Temple and Lehmann bounds for the Cornell potential for strangeonium in the s wave

In the continuum in three dimensions, H = −2∇² + V(r), in GeV and GeV⁻¹, for two quarks of mass 0.5, with V(r) = −0.25/r + 0.15r. Bound the lowest level E with ℓ = 0, using N-term polynomials in r times r e^(−0.4r) or in r² times r e^(−0.05r²) as reduced radial functions. Errors are relative to the kinetic energy.

Bounds are rounded outwards (lower ones down, upper ones up), and Temple's parameter ρ is rounded down. Errors and the gap come from the printed numbers.

Temple's bound, E ≥ ⟨H⟩ − σ²/(ρ − ⟨H⟩) with σ² = ⟨H²⟩ − ⟨H⟩², follows from (H − E)(H − ρ) ≥ 0. It needs a ρ above ⟨H⟩ and no higher than the rest of this sector's spectrum. Interval arithmetic shows V ≥ 2.0362 − 0.00346752/sinh²(0.12r) − 1.93876992 sech²(0.12r). That Pöschl–Teller potential, a constant plus 2[α²s(s − 1)/sinh²(αr) − α²b(b + 1) sech²(αr)] with α = 0.12, s = 0.86 and b = 7.72, adds 2[−α²(b − s − 2n)²] to that constant for n nodes. It therefore has its second level at 2.0362 + 2[−(0.12·4.86)²] ≈ 1.3560, so take ρ = 1.35. For reference, node counting gives 0.7406018 < E < 0.7406019, with a kinetic energy near 0.310. The tables give the N-term Ritz upper bound, that state's variance and Temple bound, and Lehmann's lower bound. Brackets give errors from the middle of the node count's interval.

For u = r e^(−0.4r), Hu/u = 1.35/r − 0.32 + 0.15r. ⟨1/r⟩ = 2/5 = 0.4 and ⟨r⟩ = 15/4 = 3.75, so ⟨H⟩ ≈ 0.782500. The square is 1.8225/r² − 0.864/r + 0.5074 − 0.096r + 0.0225r², so ⟨H²⟩ ≈ 0.5832 − 0.3456 + 0.5074 − 0.3600 + 0.4219 ≈ 0.8069 and σ² ≈ 0.1946. Temple subtracts 0.1946/0.5675 ≈ 0.3429.
With u normalized and ru added, the matrices of 1, H and H² are S ≈ [[1, 3.75], [3.75, 18.75]], H ≈ [[0.7825, 2.9625], [2.9625, 18.6406]] and G ≈ [[0.806875, 2.04047], [2.04047, 22.4016]]. From the unrounded entries, Ritz's equation is λ² − 2.36667λ + 1.23944 ≈ 0. Lehmann's bound, the best Temple bound in the span, is the root below ρ of det(G − ρH − λ(H − ρS)), here λ² − 8.00797λ + 5.04704 ≈ 0.
N | Ritz | its σ² | its Temple bound | Lehmann
1 | 0.783 (14%) | 0.195 | 0.439 (97%) | 0.439 (97%)
2 | 0.783 (14%) | 0.2105 | 0.411 (106%) | 0.689 (17%)
3 | 0.7514 (3.5%) | 0.0274 | 0.705 (11%) | 0.7353 (1.7%)
4 | 0.7417 (0.35%) | 0.00827 | 0.728 (4.1%) | 0.7374 (1.0%)
6 | 0.74106 (0.15%) | 0.00487 | 0.7330 (2.5%) | 0.73972 (0.28%)
8 | 0.740613 (0.0036%) | 0.000206 | 0.74027 (0.11%) | 0.740520 (0.026%)
At N = 8 (40 ms), the Ritz state's innermost 1% of probability carries 79% of σ², and its outermost 1% carries 9%. The node count's ρ = 1.391 would take Lehmann's bound to 0.740576 (0.0083%).

For u = r e^(−0.05r²), Hu/u = −0.25/r + 0.6 + 0.15r − 0.02r². ⟨1/r⟩ = √10/(5√π) ≈ 0.356825, ⟨r⟩ = 2√10/√π ≈ 3.56825 and ⟨r²⟩ = 15, so ⟨H⟩ ≈ 0.746031. The square is 0.0625/r² − 0.3/r + 0.285 + 0.19r − 0.0015r² − 0.006r³ + 0.0004r⁴, so ⟨H²⟩ ≈ 0.01250 − 0.10705 + 0.28500 + 0.67797 − 0.02250 − 0.42819 + 0.15000 ≈ 0.56773 and σ² ≈ 0.01117. Temple subtracts 0.01117/0.6040 ≈ 0.01849.
Adding r²u gives S ≈ [[1, 15], [15, 375]], H ≈ [[0.746031, 11.3127], [11.3127, 385.801]] and G ≈ [[0.56773, 8.76595], [8.76595, 445.695]]. From the unrounded entries, Ritz's equation is λ² − 2.17455λ + 1.06562 ≈ 0. Lehmann's is λ² − 2.52361λ + 1.30672 ≈ 0.
N | Ritz | its σ² | its Temple bound | Lehmann
1 | 0.7461 (1.8%) | 0.0112 | 0.727 (4.4%) | 0.727 (4.4%)
2 | 0.7459 (1.7%) | 0.0111 | 0.727 (4.4%) | 0.727 (4.4%)
3 | 0.74187 (0.41%) | 0.00582 | 0.7322 (2.7%) | 0.7342 (2.1%)
4 | 0.74144 (0.27%) | 0.00490 | 0.7333 (2.4%) | 0.7343 (2.0%)
6 | 0.740941 (0.11%) | 0.00344 | 0.7352 (1.7%) | 0.7359 (1.5%)
8 | 0.74080 (0.064%) | 0.00277 | 0.7362 (1.4%) | 0.7366 (1.3%)
At N = 8 (50 ms), the Ritz state's innermost 1% of probability carries 78% of σ², and its outermost 1% carries 2%.

With ρ = 1.35, the tables give at best 0.740520 ≤ E ≤ 0.740613, a gap of 0.030%.